Weighted cluster bounds for the spinless t–V model on the square lattice with diagonal bonds at n = 1/2

Spinless fermions move on an infinite two-dimensional lattice. The bond vectors, in the lattice basis, are of two types:
  α (sides): (1,0), (0,1), with t = 1, V = 1
  β (diagonals): (1,1), (1,−1), with t = 0.25, V = 0.25
Each site has eight bonds.

  H = Σ_bonds [−t T_ij + V q_i q_j],

with T_ij = c†_i c_j + h.c. and q_i = n_i − ½. There are n = 1/2 fermions per site, and e is the ground-state energy per site. How well do clusters of 2 to 14 sites bound e from below?

Bounds are rounded outwards (lower ones down, upper ones up). Unless stated otherwise, gaps and percentages come from the printed numbers.

Single bonds. First write H as a sum of two-site operators h.
  α, 2 per cell: h = −T_12 + q_1 q_2. With N = 0 to 2 fermions the lowest levels are 0.25, −1.25 and 0.25.
  β, 2 per cell: h = −0.25 T_12 + 0.25 q_1 q_2. The levels are 0.0625, −0.3125 and 0.0625.
The minima add, so e ≥ 2 × (−1.25) + 2 × (−0.3125) = −3.1250.

Upper bounds come from trial states. Uncorrelated sites, filled at random, have energy 0. A Hartree–Fock state in a doubled cell (densities that differ by up to 0.49 on equivalent sites) gives e ≤ −0.9192. Separate strips holding 17/20 of the bonds, in matrix-product states of bond dimension 50, give e ≤ −0.8788. A gap is the distance from a lower bound to −0.9192, relative to the energy 0.9192 gained over the uncorrelated sites.

Anderson's clusters. Averaging a ground state over the lattice's symmetries keeps its energy and gives equivalent terms equal means. So if a cluster operator h has the same total coefficient, for each type of term, as one cell of H − μ Σ q_i, then e = ⟨h⟩, which is at least the lowest level λ of h over all sectors of particle number. Each bound has its own best μ, and a cluster's means refer to a mixture of the lowest states of h with the right density. The table gives the lower bound on e when each total is shared equally, and when the shares are optimized. Sites are named by position, so 10 is the site at (1,0).
row | sites | shape | bonds | largest sector | equal weights | optimized | gap | seconds
(a) | 00 01 10 | triangle | 2α 1β | 3 | −1.6915 | −1.6698 | 82% | <0.1
(b) | 00 01 10 11 | complete graph | 4α 2β | 6 | −1.2578 | −1.2578 | 37% | <0.1
(c) | 00 01 02 10 11 | five triangles | 5α 3β | 10 | −1.3347 | −1.1940 | 30% | <0.1
(d) | 00 01 02 10 11 12 | eight triangles | 7α 4β | 20 | −1.2918 | −1.1807 | 28% | <0.1
(e) | 01 02 10 11 12 20 21 | ten triangles | 8α 6β | 35 | −1.2040 | −1.1080 | 21% | 0.1
(f) | 00 01 02 10 11 12 21 | ten triangles | 8α 6β | 35 | −1.2682 | −1.1399 | 24% | 0.1
(g) | 00 01 02 10 11 12 20 21 | 13 triangles | 10α 7β | 70 | −1.2120 | −1.0992 | 20% | 0.2
(h) | 00 01 02 10 11 12 20 21 22 | 16 triangles | 12α 8β | 126 | −1.1555 | −1.0735 | 17% | 0.1
(i) | 01 02 03 10 11 12 13 21 22 23 | 18 triangles | 13α 10β | 252 | −1.1771 | −1.0684 | 16% | 0.6
(j) | 00 01 02 03 10 11 12 13 20 21 22 23 | 24 triangles | 17α 12β | 924 | −1.1344 | −1.0469 | 14% | 0.9
(k) | 01 02 03 10 11 12 13 20 21 22 23 30 31 32 | 30 triangles | 20α 16β | 3432 | −1.1231 | −1.0251 | 12% | 3
With equal weights (c), (d), (f), (g) and (i) each lose to some smaller cluster. Optimized, (e) with 7 sites beats every equal-weight row.

Number the sites as listed, from 1. Row (a) has bonds α 12 13, β 23. Its optimized weights, at μ = 2, round to
  h = −2(T_12 + T_13)/2 − 0.5 T_23 + 2(q_1 q_2 + q_1 q_3)/2 + 0.5 q_2 q_3 − q_1 − (q_2 + q_3)/2.
With 0, 1, 2, … fermions the lowest levels are about 1.62, −1.670, −1.670, −0.38. The proved minimum gives e ≥ −1.6698.

Row (c) has bonds α 12 14 23 25 45, β 15 24 35. Its optimized weights, at μ = 0.98, round to
  h = −0.61 T_12 − 0.47 T_14 − 0.5 T_25 − 0.42 T_45 − 0.25 T_15 − 0.25 T_24 + 0.03 q_1 q_2 + 0.04 q_1 q_4 + 0.88 q_2 q_3 + 0.76 q_2 q_5 + 0.29 q_4 q_5 − 0.14 q_1 q_5 − 0.03 q_2 q_4 + 0.67 q_3 q_5 − 0.25 q_1 − 0.25 q_2 + 0.01 q_3 − 0.24 q_4 − 0.25 q_5.
The levels are about 1.11, −0.91, −1.200, −1.198, −1.01, 0.13. The proved minimum gives e ≥ −1.1997. A separate certificate, not shown, has less rounded coefficients, and its own minimum over all particle numbers gives −1.1940.

Row (d) has bonds α 12 14 23 25 36 45 56, β 15 24 26 35. Its optimized weights, at μ = 0.48, round to
  h = −0.97(T_12 + T_23 + T_45 + T_56)/4 − 0.51(T_14 + T_36)/2 − 0.52 T_25 − 0.5(T_15 + T_24 + T_26 + T_35)/4 + 1.48(q_1 q_2 + q_2 q_3 + q_4 q_5 + q_5 q_6)/4 − 0.1(q_1 q_4 + q_3 q_6)/2 + 0.62 q_2 q_5 + 0.5(q_1 q_5 + q_2 q_4 + q_2 q_6 + q_3 q_5)/4 − 0.15(q_1 + q_3 + q_4 + q_6)/4 − 0.33(q_2 + q_5)/2.
The levels are about 0.86, −0.85, −1.170, −1.182, −1.03, −0.81, 0.38. The proved minimum gives e ≥ −1.1823. A separate certificate with less rounded coefficients gives −1.1807.

Row (h) has bonds α 12 14 23 25 36 45 47 56 58 69 78 89, β 15 24 26 35 48 57 59 68. In its certificate, at μ = 0.73, h is the sum over rows of the coefficient times the average of the operators.
operators | equal share | mean at equal shares (uncertified) | optimized coefficient, rounded
T_ij on α bonds, total −2:
  T_12, T_14, T_23, T_36, T_47, T_69, T_78, T_89 | 2/3 | 0.53 | −0.97
  T_25, T_45, T_56, T_58 | 1/3 | 0.33 | −1.03
T_ij on β bonds, total −0.5:
  T_15, T_35, T_57, T_59 | 1/2 | 0.02 | −0.23
  T_24, T_26, T_48, T_68 | 1/2 | 0.23 | −0.27
q_i q_j on α bonds, total 2:
  q_1 q_2, q_1 q_4, q_2 q_3, q_3 q_6, q_4 q_7, q_6 q_9, q_7 q_8, q_8 q_9 | 2/3 | −0.11 | 0.58
  q_2 q_5, q_4 q_5, q_5 q_6, q_5 q_8 | 1/3 | −0.05 | 1.42
q_i q_j on β bonds, total 0.5:
  q_1 q_5, q_3 q_5, q_5 q_7, q_5 q_9 | 1/2 | 0.02 | 0.39
  q_2 q_4, q_2 q_6, q_4 q_8, q_6 q_8 | 1/2 | 0.02 | 0.11
q_i, total −0.73:
  q_1, q_3, q_7, q_9 | 4/9 | 0.16 | −0.07
  q_2, q_4, q_6, q_8 | 4/9 | −0.17 | −0.4
  q_5 | 1/9 | 0.03 | −0.26
The levels are about 0.99, −0.49, −0.77, −1.044, −1.073, −1.074, −0.99, −0.84, −0.68, 0.26. The proved minimum gives e ≥ −1.0738. A separate certificate with less rounded coefficients gives −1.0735. Equal weights let ⟨q_1⟩ exceed ⟨q_2⟩ by 0.33, and the optimum brings both to about 0.00.

Reweighting (h) gains 0.0820, or 35% of its gap at equal weights. By the unrounded bounds of separate runs, reweighting only T_ij gives 58% of that gain, only q_i q_j gives 47% and only q_i gives 33%. Reweighting all but T_ij gives 63%, all but q_i q_j gives 77% and all but q_i gives 76%.

The gap 0.1543 of (h) splits among the terms of H by the difference of their uncertified means:
term | coefficient per site | mean in the bound | in the best trial state | part of the gap
T_ij on α bonds | −2 | 0.4431 | 0.3786 | 0.129
T_ij on β bonds | −0.5 | 0.0727 | 0.0000 | 0.036
q_i q_j on α bonds | 2 | −0.0814 | −0.0948 | −0.027
q_i q_j on β bonds | 0.5 | 0.0236 | 0.0551 | 0.016

Result: −1.0251 ≤ e ≤ −0.9192, a gap of 12%. The lower bound comes from row (k), by a separate certificate that is not shown.